Finite-size gap criteria for a 5-state chain with a matrix-product ground state

On an infinite chain with the states |0⟩, |1⟩, |2⟩, |3⟩, |4⟩, Ω has amplitudes ⋯A(s₁)A(s₂)⋯, where
A(0) = [[0,1,0], [0,0,2], [2,0,0]]
A(1) = [[2,0,0], [0,−1,0], [0,0,1]]
A(2) = [[0,0,1], [1,0,0], [0,1,0]]
A(3) = [[0,0,2], [−1,0,0], [0,1,0]]
A(4) = [[1,0,0], [0,−2,0], [0,0,−2]]
In H = Σhᵢ, each h projects 2 adjacent sites on the kernel of their density matrix in Ω. Bound the bulk gap Δ.

All bounds are rounded outwards (lower ones down, upper ones up). The percentage width comes from the printed bounds.

The entries of A(s₁)A(s₂) give the 2-site states that occur in Ω:
(1,1): |02⟩ − |03⟩ + 4|11⟩ + 2|14⟩ + 2|20⟩ + 4|30⟩ + 2|41⟩ + |44⟩
(1,2): −|01⟩ − 2|04⟩ + 2|10⟩ + |22⟩ + |23⟩ + 2|32⟩ + 2|33⟩ + |40⟩
(1,3): 2|00⟩ + 2|12⟩ + 4|13⟩ + |21⟩ − 2|24⟩ + 2|31⟩ − 4|34⟩ + |42⟩ + 2|43⟩
(2,1): 4|00⟩ − |12⟩ + |13⟩ + 2|21⟩ + |24⟩ − 2|31⟩ − |34⟩ − 2|42⟩ + 2|43⟩
(2,2): 2|02⟩ + 2|03⟩ + |11⟩ + 2|14⟩ + |20⟩ − |30⟩ + 2|41⟩ + 4|44⟩
(2,3): 2|01⟩ − 4|04⟩ − 2|10⟩ + |22⟩ + 2|23⟩ − |32⟩ − 2|33⟩ − 4|40⟩
(3,1): 4|01⟩ + 2|04⟩ + 2|10⟩ + |22⟩ − |23⟩ + |32⟩ − |33⟩ − 4|40⟩
(3,2): 2|00⟩ + |12⟩ + |13⟩ − |21⟩ − 2|24⟩ − |31⟩ − 2|34⟩ − 2|42⟩ − 2|43⟩
(3,3): 2|02⟩ + 4|03⟩ + |11⟩ − 2|14⟩ + 2|20⟩ + 2|30⟩ − 2|41⟩ + 4|44⟩
They span 9 of 25 dimensions. Products of length 2 span all 3×3 matrices and 3 sites have exactly 9 zero-energy states. So on any longer stretch those differ only by their end indices, and Ω is the infinite chain's only one. The range of h is the orthogonal complement, spanned by these vectors:
|12⟩ − |13⟩ + |24⟩ − |34⟩; |12⟩ − |13⟩ + |21⟩ + |31⟩ − |42⟩; |00⟩ + |12⟩ + |21⟩ + |34⟩ + |42⟩ − |43⟩; |12⟩ + |13⟩ + 2|24⟩ − |43⟩; |00⟩ − |12⟩ − |13⟩ + |24⟩ + 2|31⟩ − |34⟩ − |43⟩; |00⟩ + |12⟩ + |13⟩ − 2|21⟩ + 2|34⟩ + |43⟩
|04⟩ + 2|23⟩; |01⟩ − |22⟩ + |23⟩ + |32⟩ − |33⟩ + |40⟩; |01⟩ − 2|22⟩ + |23⟩ + |33⟩; 2|01⟩ − |10⟩ + |22⟩ − |32⟩ + 2|33⟩ + |40⟩; |01⟩ − |04⟩ + 3|10⟩ − 4|32⟩ + |40⟩
|14⟩ − |41⟩; 2|11⟩ − |14⟩ − |20⟩ − |30⟩; 2|02⟩ − 3|20⟩ + |30⟩; 2|02⟩ − 3|03⟩ − |14⟩ + |20⟩ − |30⟩ − |41⟩ + |44⟩; 3|02⟩ + 2|03⟩ + |14⟩ − 3|44⟩

H² is H plus anticommutators, and only those of overlapping terms can be negative. Projectors obey {h₁,h₂} ≥ −c(h₁ + h₂), where c² is the largest eigenvalue x < 1 of h₁h₂. Its distinct blocks with such an x above 0:
On the 41 states connected to |000⟩ h₁ and h₂ have ranks 26 and 26; x = 0.885
On the 42 states connected to |001⟩ h₁ and h₂ have ranks 27 and 27; x = 0.824
On the 42 states connected to |002⟩ h₁ and h₂ have ranks 27 and 27; x = 0.820
So c ≤ 0.941: H² ≥ (1 − 2c)H has coefficient −0.882 and fails.

Finite-size criteria. Let εₘ be the least nonzero level of m consecutive terms. Here ε₃ ≥ 0.0800, so for weights wⱼ the translates of (Σwⱼhⱼ)² sum to at least ε₃(Σwⱼ)²H/3, by Cauchy–Schwarz. That sum counts the products of terms n apart with weight qₙ = Σwⱼwⱼ₊ₙ. Compared with q₁H², it lacks only products of commuting terms, which are ≥ 0, and h² = h bounds its excess.
Knabe's flat weights: w = (1, 1, 1), q = (3, 2, 1), so 2H² + H ≥ (3²/3)·0.0800H, which is empty unless ε₃ > 1/3.
Gosset and Mozgunov's j(m + 1 − j): w = (3, 4, 3), q = (34, 24, 9), so 24H² + 10H ≥ (10²/3)·0.0800H, which is empty unless ε₃ > 3/10.

The transfer map E(X) = ΣA(s)XA(s)ᵀ is [[5,1,5], [2,5,4], [4,2,5]] on X₁₁,X₂₂,X₃₃ and [[−4,2,−1], [0,3,4], [2,3,0]] on X₁₂,X₂₃,X₃₁ (likewise transposed). From (x − 11)(x² − 4x + 1)(x³ + x² − 22x − 70)² = 0 its top eigenvalue is λ = 11, with left eigenvector L = diag(14, 8, 17) and right R = diag(1, 1, 1). The next in modulus is 5.43, so the correlation length is 1.42.

One site has density matrix [[114,0,0,0,0], [0,81,0,0,10], [0,0,39,37,0], [0,0,37,81,0], [0,10,0,0,114]]/429. A single mode Σₓe^(ikx)(Oₓ − ⟨O⟩)Ω is orthogonal to Ω, so Δ is at most its energy f/S, where f and S are the Fourier sums over all x of ⟨O₀†HOₓ⟩ and of the connected Cₓ = ⟨O₀†Oₓ⟩. Cₓ and S come from unrounded values. The 9 best distinct bounds from the |s⟩⟨t|, with k the best multiple of π/2 or π/3 for each O:
O | ⟨O⟩ | C₀, C₁, C₂ | f | k | S | Δ ≤
|0⟩⟨1| | 0 | 27/143, 76/4719, −8/3993 | 0.1858 + 0.01185 cos k | 0 | 0.2256 | 0.877
|0⟩⟨2| | 0 | 1/11, 112/4719, 10/3993 | 0.0845 + 0.0281 cos k | 0 | 427/2717 | 0.717
|0⟩⟨3| | 0 | 27/143, 64/4719, −0.0155 | 0.1842 + 0.03775 cos k | 2π/3 | 0.2046 | 0.809
|0⟩⟨4| | 0 | 38/143, −12/1573, 36/1573 | 0.2402 − 0.04041 cos k | 0 | 878/2717 | 0.619
|1⟩⟨4| | 10/429 | 0.265, 0.0325, 0.00107 | 0.335 − 0.0198 cos k | 0 | 0.333 | 0.947
|4⟩⟨0| | 0 | 38/143, −12/1573, 36/1573 | 0.2426 − 0.03521 cos k | 0 | 878/2717 | 0.642
|4⟩⟨1| | 10/429 | 0.188, 0.0325, 0.00107 | 0.1697 − 0.02711 cos k | 0 | 0.2558 | 0.558
|4⟩⟨2| | 0 | 1/11, 8/1573, 0.00994 | 0.0848 + 0.00184 cos k | 0 | 0.132 | 0.657
|4⟩⟨3| | 0 | 27/143, −20/1573, 0.0113 | 0.17574 − 0.022243 cos k | 0 | 203/1045 | 0.791
Optimizing a plane wave of one tensor B that replaces the A's on 1, 2, 3 sites (36, 180, 900 parameters, 5 s) gives Δ ≤ 0.120, 0.0955, 0.0927 at k = 0.

The lower bounds from each length follow, but no length makes a finite-size criterion positive. A semidefinite program also finds a γ for which H² − γH splits into positive m-term pieces and positive distant products, so Δ ≥ γ.
m | largest matrix | εₘ ≥ | unknowns in the program | γ | seconds
2 | 42 | 0.0594 | 51 | fails (≈ −0.64) | 0.05
3 | 209 | 0.0800 | 2301 | 0.0318 | 5

So 0.0318 ≤ Δ ≤ 0.0927, a width of 66% of the upper bound.